Choosing moments to bound the energy of a C₁₂H₁₂ hydrocarbon with one square in the Hubbard model

The molecule is C₁₂H₁₂, with the SMILES C=CC(=C)C(=C)C1=CC(=C)C1=C. Its 12 carbons, numbered in that order, have one π orbital each, and the 12 bonds are 1–2–3–4, 5–6, 7–8–9–10, 11–12, 3–5, 5–7, 7–11 and 9–11. The Hamiltonian is H = −t Σ hᵢⱼ + U Σ nᵢ↑nᵢ↓, where hᵢⱼ = Σσ (c†ᵢσ cⱼσ + h.c.) hops along a bond. Here t = 1 and U = 3, so energies are in units of t.

E₀ is the lowest energy of this finite lattice model with 12 π electrons. Which of nine families of constraints raise a lower bound on it most?

Bounds are rounded outwards (lower ones down, upper ones up), and in the table of candidates, shares between 1.5% and 2% are rounded down. Unless stated otherwise, gaps and percentages come from the printed numbers.

The Hückel levels are ±2.419, ±1.913, ±1.169, ±0.781, ±0.599 and ±0.395, so 12 free electrons close a shell below a gap of 0.790, at a total of −14.55. With the interaction, the best determinant found, which breaks spin symmetry with |n↑ − n↓| up to 0.80, gives E₀ ≤ −6.7387, and a Lanczos vector of spin 0 over 853,776 determinants gives E₀ ≤ −7.9718. Their difference, 1.2331, serves as the correlation energy.

A ground state makes the matrix ⟨A†B⟩ positive semidefinite for A, B in any list of operators, and has ⟨A†(Σnᵢ − 12)⟩ = 0, so the least ⟨H⟩ under these conditions is a lower bound. The first list has 1, cᵢσ, nᵢ, nᵢ↑nᵢ↓, cᵢ↑cᵢ↓, the spins Sᵢ and their adjoints. Averaging over spin rotations and particle–hole conjugation leaves 312 unknown moments, and the bound is −14.5512, which up to rounding is no better than dropping the interaction. No state has the optimal moments found. They make atom 3 empty, single and double with probabilities p₀ = 0.000, p₁ = 1.000 and p₂ = 0.000, for which Cauchy–Schwarz limits √(⟨h₂₃⟩² + ⟨h₃₄⟩² + ⟨h₃₅⟩²) to √(8p₁)(√p₀ + √p₂) = 0.00, yet they have √(0.827² + 1.656² + 0.744²) = 1.99.

At atom 3 the equations of motion are
  [c₃↑, H] = −c₂↑ − c₄↑ − c₅↑ + 3n₃↓c₃↑,
  [n₃↓c₃↑, H] = 3n₃↓c₃↑ − (n₃↓c₂↑ − S⁻₃c₂↓ + c†₂↓c₃↑c₃↓) − (n₃↓c₄↑ − S⁻₃c₄↓ + c†₄↓c₃↑c₃↓) − (n₃↓c₅↑ − S⁻₃c₅↓ + c†₅↓c₃↑c₃↓).
They suggest some of these nine candidates, each taken together with adjoints, spin-rotated images and i ↔ j:
- Hubbard operators: nᵢ↓cᵢ↑ on the 12 atoms
- bond hops: c†ᵢσ cⱼσ′ on the 12 bonds
- spin-dressed electrons: Sᶻᵢcⱼ↑ + S⁻ᵢcⱼ↓ on the 12 bonds
- charge-dressed electrons: nᵢcⱼ↑ on the 12 bonds
- assisted hops: Σσ (nᵢ,−σ − ½)c†ᵢσ cⱼσ on the 12 bonds
- spin-dressed Hubbard operators: Sᶻᵢ(nⱼ↓ − ½)cⱼ↑ + S⁻ᵢ(nⱼ↑ − ½)cⱼ↓ on the 12 bonds
- distant spin dressings: Sᶻᵢcₖ↑ + S⁻ᵢcₖ↓ on the 15 pairs i, k two bonds apart
- distant pairs: cᵢσ cₖσ′ on the 15 pairs i, k two bonds apart
- three-site density matrices: ρ ⪰ 0 on the 17 connected triples

Each round tries every candidate left. The table gives the share of the remaining gap that it closes, and the best is kept. A row ends when its family is kept, and too large means over 3500 moments. We stop after six rounds. Figures for sets whose bounds aren't printed use unrounded values.

candidate | round 1 | round 2 | round 3 | round 4 | round 5 | round 6
Hubbard operators | 88%
bond hops | 80% | 3% | 18% | 1.5% | 1.6% | 3%
spin-dressed electrons | 0% | 60%
charge-dressed electrons | 65% | 17% | 12% | 7% | 7% | too large
assisted hops | 50% | 0% | 0% | 0% | 0% | 0%
spin-dressed Hubbard operators | 0% | 25% | 36% | 33%
distant spin dressings | 0% | 37% | 55%
distant pairs | 0% | 0% | 12% | 0% | 0% | 0%
three-site density matrices | 73% | 13% | 37% | 5% | 8%

round | added | moments | largest block | seconds for the kept set | E₀ ≥ | gap/correlation energy
1 | Hubbard operators | 408 | 24 | 0.08 | −8.7322 | 62%
2 | spin-dressed electrons | 763 | 48 | 0.4 | −8.2795 | 25%
3 | distant spin dressings | 1552 | 78 | 2.2 | −8.1103 | 11%
4 | spin-dressed Hubbard operators | 2346 | 102 | 7.8 | −8.0641 | 7.5%
5 | three-site density matrices | 2703 | 102 | 12 | −8.0564 | 6.9%
6 | bond hops | 2983 | 102 | 18 | −8.0541 | 6.7%

The spin-dressed electrons work together with the Hubbard operators: they raise the bound by under 0.001 in round 1, but by 0.4527 in round 2. Once the Hubbard operators are in, the gain from bond hops falls from 5.283 to 0.019. Leaving one family out of the final set multiplies its gap by 2.6 (Hubbard operators), 2.2 (spin-dressed electrons), 1.59 (distant spin dressings), 1.54 (spin-dressed Hubbard operators), 1.10 (three-site density matrices) and 1.03 (bond hops).

Here are some uncertified moments of the optima found, beside the trial state's. Spin correlations are left out where the energy needn't fix them yet.

moment | round 1 | round 2 | round 6 | trial state
⟨n₁↑n₁↓⟩ | 0.084 | 0.094 | 0.101 | 0.102
⟨n₂↑n₂↓⟩ | 0.118 | 0.124 | 0.127 | 0.127
⟨n₃↑n₃↓⟩ | 0.133 | 0.141 | 0.147 | 0.146
⟨n₄↑n₄↓⟩ | 0.071 | 0.087 | 0.097 | 0.100
⟨n₅↑n₅↓⟩ | 0.134 | 0.142 | 0.149 | 0.148
⟨h₁₂⟩ | 1.407 | 1.441 | 1.478 | 1.488
⟨h₂₃⟩ | 0.883 | 0.800 | 0.746 | 0.723
⟨h₃₄⟩ | 1.249 | 1.307 | 1.350 | 1.380
⟨h₃₅⟩ | 0.787 | 0.748 | 0.726 | 0.681
⟨h₅₆⟩ | 1.240 | 1.271 | 1.302 | 1.361
⟨S₁·S₂⟩ | – | −0.505 | −0.506 | −0.512
⟨S₂·S₃⟩ | – | −0.205 | −0.128 | −0.119
⟨S₃·S₄⟩ | – | −0.433 | −0.425 | −0.440
⟨S₃·S₅⟩ | – | −0.191 | −0.114 | −0.099

The mean occupations per one-electron orbital, each rounded on its own, are:

level | round 1 | round 2 | round 6 | trial state
−2.419 | 1.955 | 1.922 | 1.923 | 1.917
−1.913 | 1.931 | 1.903 | 1.899 | 1.891
−1.169 | 1.842 | 1.842 | 1.839 | 1.831
−0.781 | 1.721 | 1.765 | 1.768 | 1.774
−0.599 | 1.624 | 1.703 | 1.727 | 1.734
−0.395 | 1.466 | 1.576 | 1.614 | 1.663
0.395 | 0.534 | 0.424 | 0.386 | 0.337
0.599 | 0.376 | 0.297 | 0.273 | 0.266
0.781 | 0.279 | 0.235 | 0.233 | 0.226
1.169 | 0.158 | 0.158 | 0.161 | 0.169
1.913 | 0.069 | 0.097 | 0.101 | 0.109
2.419 | 0.045 | 0.078 | 0.077 | 0.083

With the multipliers checked in interval arithmetic, the families kept give −8.0541 ≤ E₀ ≤ −7.9718. For other values of U, here is the bracket with the first list and Hubbard operators, and the share of it that one more family closes.

U | 1 | 2 | 4 | 8 | 16
E₀ ≤ | −11.834 | −9.661 | −6.679 | −3.863 | −2.025
E₀ ≥ | −11.986 | −10.127 | −7.648 | −4.992 | −2.831
bond hops | 0% | 1% | 3% | 4% | 2%
spin-dressed electrons | 60% | 60% | 59% | 60% | 62%
charge-dressed electrons | 25% | 19% | 17% | 18% | 17%
assisted hops | 0% | 0% | 0% | 0% | 0%
spin-dressed Hubbard operators | 26% | 25% | 28% | 48% | 63%
distant spin dressings | 42% | 40% | 35% | 26% | 14%
distant pairs | 0% | 0% | 0% | 0% | 0%
three-site density matrices | 7% | 10% | 15% | 22% | 26%